Lehmann's bounds on four ¹A₁ levels of two electrons on charges 1, 1, 1 and 1/2 (square, R = 2 bohr)

Two electrons move in the continuum around fixed point charges: X(1), X(2), X(3) and X(4) go round a square of side R, where R = 2. In atomic units Ĥ = h₁ + h₂ + 1/r₁₂, with h = −∇²/2 − 1/r_X(1) − 1/r_X(2) − 1/r_X(3) − (1/2)/r_X(4). Energies omit the Coulomb energy among the centres, 2·(1/2)/2 + 2·1/2 + (1/2)/2.828 + 1/2.828 ≈ 2.030. The point group is C2v, with X(1) at (0, 1.41, −0.20), X(2) at (0, 0, 1.21), X(3) at (0, −1.41, −0.20) and X(4) at (0, 0, −1.62). In the sector ¹A₁ (totally symmetric), the levels are E₀ ≤ E₁ ≤ …, with each multiplet counted once. Enclose the lowest few together.

Energy bounds are rounded outwards (lower ones and ρ down, upper ones up), and certified gaps are rounded up. Heights above E₀ and their percentages come from the printed bounds.

The states of h below −0.293 are counted by the eigenvalues above 1 of its Birman–Schwinger kernel. Expanding that in 1540 Sturmians, with a bound on the rest, shows that eigenvalue number 30 is at most 0.961, so there are only 29: 12×a₁ + 7×b₂ + 7×b₁ + 3×a₂. Gaussian orbitals |i⟩ approximate those, and 5×a₁ + 3×b₂ + a₂ + b₁ more allow for correlation. Bounds on their residuals prove h ≥ Σ eᵢ|i⟩⟨i| − 0.293(1 − P), where P projects on all 39. These are the main ones used below, with their radius about the centre of charge, their mean inverse distance from each kind of centre (which shows where they sit) and their e:

orbital | √⟨r²⟩ | ⟨1/r_X(1)⟩ | ⟨1/r_X(2)⟩ | ⟨1/r_X(4)⟩ | e
1a₁ | 1.55 | 0.68 | 0.83 | 0.52 | −1.8514
1b₂ | 1.99 | 0.80 | 0.49 | 0.46 | −1.3869
2a₁ | 2.05 | 0.51 | 0.82 | 0.60 | −1.2680
3a₁ | 2.7 | 0.52 | 0.44 | 0.56 | −0.8330
4a₁ | 3.5 | 0.36 | 0.38 | 0.35 | −0.7858
5a₁ | 3.6 | 0.32 | 0.35 | 0.33 | −0.6179

Without repulsion a configuration has its bare energy, the sum of its e. A state with an electron outside P is only known to lie above −1.8514 − 0.293 = −2.1444, a ceiling on every bound from these orbitals. Bazley's projection restores part of the repulsion: by Cauchy–Schwarz, 1/r₁₂ is at least the operator that is (Q r₁₂ Q)⁻¹ on a set Q of configurations and 0 elsewhere, so that replacement lowers every level.

Alone in Q, a configuration is lifted by 1/⟨r₁₂⟩, which is less than its true ⟨1/r₁₂⟩, while the others stay at their bare energies. The lowest few are:

sector | configuration | bare | ⟨r₁₂⟩ | bare + 1/⟨r₁₂⟩ | ⟨1/r₁₂⟩
¹A₁ | (1a₁)² | −1.8514 − 1.8514 = −3.7028 | 1.991 | −3.20 | 0.650
¹A₁ | 1a₁ 2a₁ | −1.8514 − 1.2680 = −3.1194 | 2.021 | −2.62 | 0.664
¹A₁ | (1b₂)² | −1.3869 − 1.3869 = −2.7738 | 2.519 | −2.38 | 0.571
¹A₁ | 1a₁ 3a₁ | −1.8514 − 0.8330 = −2.6844 | 2.887 | −2.34 | 0.472
¹A₁ | 1a₁ 4a₁ | −1.8514 − 0.7858 = −2.6372 | 3.491 | −2.35 | 0.396
¹A₁ | (2a₁)² | −1.2680 − 1.2680 = −2.5360 | 2.629 | −2.16 | 0.528
¹A₁ | 1a₁ 5a₁ | −1.8514 − 0.6179 = −2.4693 | 3.649 | −2.20 | 0.341

That projection supplies a ρ ≤ Eₙ. Take the lowest n Ritz functions ψ of K correlated Gaussians, with upper bounds λ and residuals r = (Ĥ − λ)ψ. If their matrix of (Ĥ − x)(Ĥ − ρ) has k negative eigenvalues, then at least k levels lie between x and ρ, so Eₙ₋ₖ > x. That is Lehmann's bound. Even with half its kinetic energy, h is certified to stay above −2.4. So with T the electrons' kinetic energy and any s > 0, Ĥ + c ≥ (T + s)/2 for c = 4.8 + s/2. Dividing the product by Ĥ + c gives a weighted bound, in which (ρ + c)μ takes the place of ‖r‖² when x is near λ, for a certified μ ≥ 2⟨r|(T + s)⁻¹|r⟩. For comparison, "one by one" estimates the gap from applying that to single functions from the top down, each taking as its ρ the better of the result for the level above and Bazley's bound on it.

¹A₁ has 17·18/2 (a₁⊗a₁) + 10·11/2 (b₂⊗b₂) + 8·9/2 (b₁⊗b₁) + 4·5/2 (a₂⊗a₂) = 254 configurations. With Q made from the lowest orbitals:

orbitals | size of Q | E₀ ≥ | E₁ ≥ | E₂ ≥ | E₃ ≥ | E₄ ≥
1 | 1 | −3.2005 | −3.1194 | −2.7738 | −2.6844 | −2.6372
2 | 2 | −3.1911 | −3.1194 | −2.6844 | −2.6372 | −2.5360
3 | 4 | −3.1830 | −2.6844 | −2.6372 | −2.6207 | −2.4693
4 | 5 | −3.1806 | −2.6844 | −2.6372 | −2.6207 | −2.4693
6 | 12 | −3.1694 | −2.6142 | −2.4693 | −2.4302 | −2.4028
9 | 20 | −3.1689 | −2.6089 | −2.4302 | −2.4015 | −2.3337
13 | 34 | −3.1660 | −2.6008 | −2.3981 | −2.3275 | −2.2855
29 | 140 | −3.1621 | −2.5960 | −2.3944 | −2.3228 | −2.2350
34 | 199 | −3.1527 | −2.5907 | −2.3894 | −2.3150 | −2.2259
39 | 254 | −3.1479 | −2.5774 | −2.3855 | −2.3120 | −2.2186

Take n = 4, ρ = −2.219, s = 1 and c = 5.3. In brackets is each Ritz value's gap to its weighted lower bound, with both rounded outwards:

K | λ₀ | λ₁ | λ₂ | λ₃ | seconds
8 | −3.084 (1.877) | −2.474 (1.360) | −2.307 (1.233) | −2.232 (1.054) | 0.6
16 | −3.115 (0.537) | −2.527 (0.729) | −2.351 (0.783) | −2.275 (0.680) | 1.2
32 | −3.125 (0.045) | −2.550 (0.156) | −2.369 (0.327) | −2.296 (0.389) | 2.7
64 | −3.130 (0.011) | −2.557 (0.040) | −2.3781 (0.0875) | −2.300 (0.124) | 8.1
128 | −3.1314 (0.0019) | −2.5588 (0.0075) | −2.3799 (0.0168) | −2.3021 (0.0276) | 26
256 | −3.13165 (0.00023) | −2.5591 (0.0012) | −2.3802 (0.0027) | −2.3024 (0.0036) | 96

At K = 256, the certified gaps compare with the estimates from the matrix's diagonal alone:

level | ‖r‖²/(ρ − λ) | unweighted gap | μ(ρ + c)/(ρ − λ) | weighted gap | one by one
E₀ | 0.0446/0.91265 ≈ 0.049 | 0.052 | 6.73×10⁻⁵·3.081/0.91265 ≈ 0.00023 | 0.00023 | 0.00032
E₁ | 0.0452/0.3401 ≈ 0.13 | 0.16 | 0.000124·3.081/0.3401 ≈ 0.0011 | 0.0012 | 0.0021
E₂ | 0.0525/0.1612 ≈ 0.33 | 0.33 | 0.000135·3.081/0.1612 ≈ 0.0026 | 0.0027 | 0.0054
E₃ | 0.0341/0.0834 ≈ 0.41 | 0.39 | 9.45×10⁻⁵·3.081/0.0834 ≈ 0.0035 | 0.0036 | 0.0035

level | leading configurations (uncertified) | best enclosure | height above E₀
E₀ | (1a₁)² 93% | [−3.13188, −3.13165] | —
E₁ | 1a₁ 2a₁ 86% | [−2.5603, −2.5591] | [0.57135, 0.57278] (±0.12%)
E₂ | 1a₁ 3a₁ 48%, (1b₂)² 37% | [−2.3829, −2.3802] | [0.74875, 0.75168] (±0.20%)
E₃ | 1a₁ 4a₁ 76%, 1a₁ 7a₁ 9% | [−2.3060, −2.3024] | [0.82565, 0.82948] (±0.23%)